Temple's inequality by Wick ordering in two dimensions

(a) A particle in two dimensions has H = −∇² + V with V = x⁴/10 + 2x²y² + y⁴/5 (ħ²/2m = 1). E₀ is its lowest energy. Enclose E₀ from the mean and variance of H in a Gaussian.
(b) As in (a), with V = x⁴/2 + 2x²y² + y⁴/5.
(c) As in (a), with V = 2x⁴ + 2x²y² + y⁴/5.

Bounds are rounded outwards (lower ones down, upper ones up), and energy variances are rounded up. Gaps and percentages come from the rounded numbers as printed.

(a) The ground state is unchanged by every reversal of coordinates that keeps V; let E₁ be the next such level. With V₀ = 9x²/16 + 9y²/16,
  V − V₀ = (1/10)(x² + 5y²/4 − 45/16)² + (7/160)(y² − 5/4)² + 7x²y²/4 + y²/4 − 55/64
V₀'s first such excited state is the one that grows as x² times its Gaussian, at 3/4 + 3/4 + 3/2 + 3/2 = 9/2, so E₁ ≥ 9/2 − 55/64 > 18/5 = ρ. If E₁ ≥ ρ, then (H − E₀)(H − ρ) ≥ 0, so a state of mean energy η < ρ and variance σ² gives Temple's bounds η − σ²/(ρ − η) ≤ E₀ ≤ η.

If a Gaussian φ² gives x the variance α, the Wick powers :x²: = x² − α, :x³: = x³ − 3αx and :x⁴: = x⁴ − 6αx² + 3α² are orthogonal, with ⟨(:xⁿ:)²⟩ = n!αⁿ. Mixed powers are their products. In them, the constant term of Hφ/φ is η and the rest gives σ².

Take φ = e^(−x²/2 − y²), with variances (1/2, 1/4). Then
  Hφ/φ = x⁴/10 + 2x²y² + y⁴/5 − x² − 4y² + 3
    = (1/10):x⁴: + 2:x²y²: + (1/5):y⁴: − (1/5):x²: − (27/10):y²: + 149/80
  σ² = (1/10)²(3/2) + 2²(1/16) + (1/5)²(3/32) + (1/5)²(1/2) + (27/10)²(1/8) ≤ 1.2
with 76% of that from :y²:. So η = 149/80 and E₀ ≥ 149/80 − 1.2/(18/5 − 149/80) = 13031/11120 > 1.17.

Take φ = e^(−x²/2 − 3y²/4), with variances (1/2, 1/3). Then
  Hφ/φ = x⁴/10 + 2x²y² + y⁴/5 − x² − 9y²/4 + 5/2
    = (1/10):x⁴: + 2:x²y²: + (1/5):y⁴: − (1/30):x²: − (17/20):y²: + 69/40
  σ² = (1/10)²(3/2) + 2²(1/9) + (1/5)²(8/27) + (1/30)²(1/2) + (17/20)²(2/9) ≤ 0.633
with 70% of that from :x²y²:. So η = 69/40 and E₀ ≥ 69/40 − 0.633/(18/5 − 69/40) = 6937/5000 > 1.38.

So 1.38 ≤ E₀ ≤ 1.73, a gap of 21% of the zero-point energy. Numerically (uncertified) E₀ ≈ 1.642. On the same scale the lower bounds 1.17 and 1.38 miss it by 29% and 16%, and the upper bounds 1.87 and 1.73 by 14% and 5.4%.

(b) With V₀ = x² + y²,
  V − V₀ = (1/2)(x² + y²/2 − 3/2)² + (3/40)(y² − 5/3)² + 3x²y²/2 + x²/2 − 4/3
V₀'s first such excited state is the one that grows as x² times its Gaussian, at 1 + 1 + 2 + 2 = 6, so E₁ ≥ 6 − 4/3 = 14/3 = ρ.

Take φ = e^(−x² − y²/2), with variances (1/4, 1/2). Then
  Hφ/φ = x⁴/2 + 2x²y² + y⁴/5 − 4x² − y² + 3
    = (1/2):x⁴: + 2:x²y²: + (1/5):y⁴: − (9/4):x²: + (1/10):y²: + 319/160
  σ² = (1/2)²(3/32) + 2²(1/16) + (1/5)²(3/2) + (9/4)²(1/8) + (1/10)²(1/2) ≤ 0.972
with 65% of that from :x²:. So η = 319/160 and E₀ ≥ 319/160 − 0.972/(14/3 − 319/160) > 1.630.

Take φ = e^(−2x²/3 − 2y²/3), with variances (3/8, 3/8). Then
  Hφ/φ = x⁴/2 + 2x²y² + y⁴/5 − 16x²/9 − 16y²/9 + 8/3
    = (1/2):x⁴: + 2:x²y²: + (1/5):y⁴: + (7/72):x²: − (26/45):y²: + 3667/1920
  σ² = (1/2)²(243/512) + 2²(81/1024) + (1/5)²(243/512) + (7/72)²(9/32) + (26/45)²(9/32) ≤ 0.551
with 57% of that from :x²y²:. So η = 3667/1920 and E₀ ≥ 3667/1920 − 0.551/(14/3 − 3667/1920) > 1.710.

So 1.710 ≤ E₀ ≤ 1.910, a gap of 11% of the zero-point energy. Numerically (uncertified) E₀ ≈ 1.8519. On the same scale the lower bounds 1.630 and 1.710 miss it by 12% and 7.7%, and the upper bounds 1.994 and 1.910 by 7.7% and 3.1%.

(c) With V₀ = 9x²/4 + y²,
  V − V₀ = 2(x² + y²/4 − 9/16)² + (3/40)(y² − 35/12)² + x²y² − 61/48
V₀'s first such excited state is the one that grows as y² times its Gaussian, at 3/2 + 1 + 2 + 2 = 13/2, so E₁ ≥ 13/2 − 61/48 > 26/5 = ρ.

Take φ = e^(−x² − y²/2), with variances (1/4, 1/2). Then
  Hφ/φ = 2x⁴ + 2x²y² + y⁴/5 − 4x² − y² + 3
    = 2:x⁴: + 2:x²y²: + (1/5):y⁴: + (1/10):y²: + 91/40
  σ² = 2²(3/32) + 2²(1/16) + (1/5)²(3/2) + (1/10)²(1/2) ≤ 0.69
with 54% of that from :x⁴:. So η = 91/40 and E₀ ≥ 91/40 − 0.69/(26/5 − 91/40) = 3181/1560 > 2.039.

So 2.039 ≤ E₀ ≤ 2.275, a gap of 11% of the zero-point energy. Numerically (uncertified) E₀ ≈ 2.2382. On the same scale the lower bound misses it by 8.9%, and the upper by 1.6%.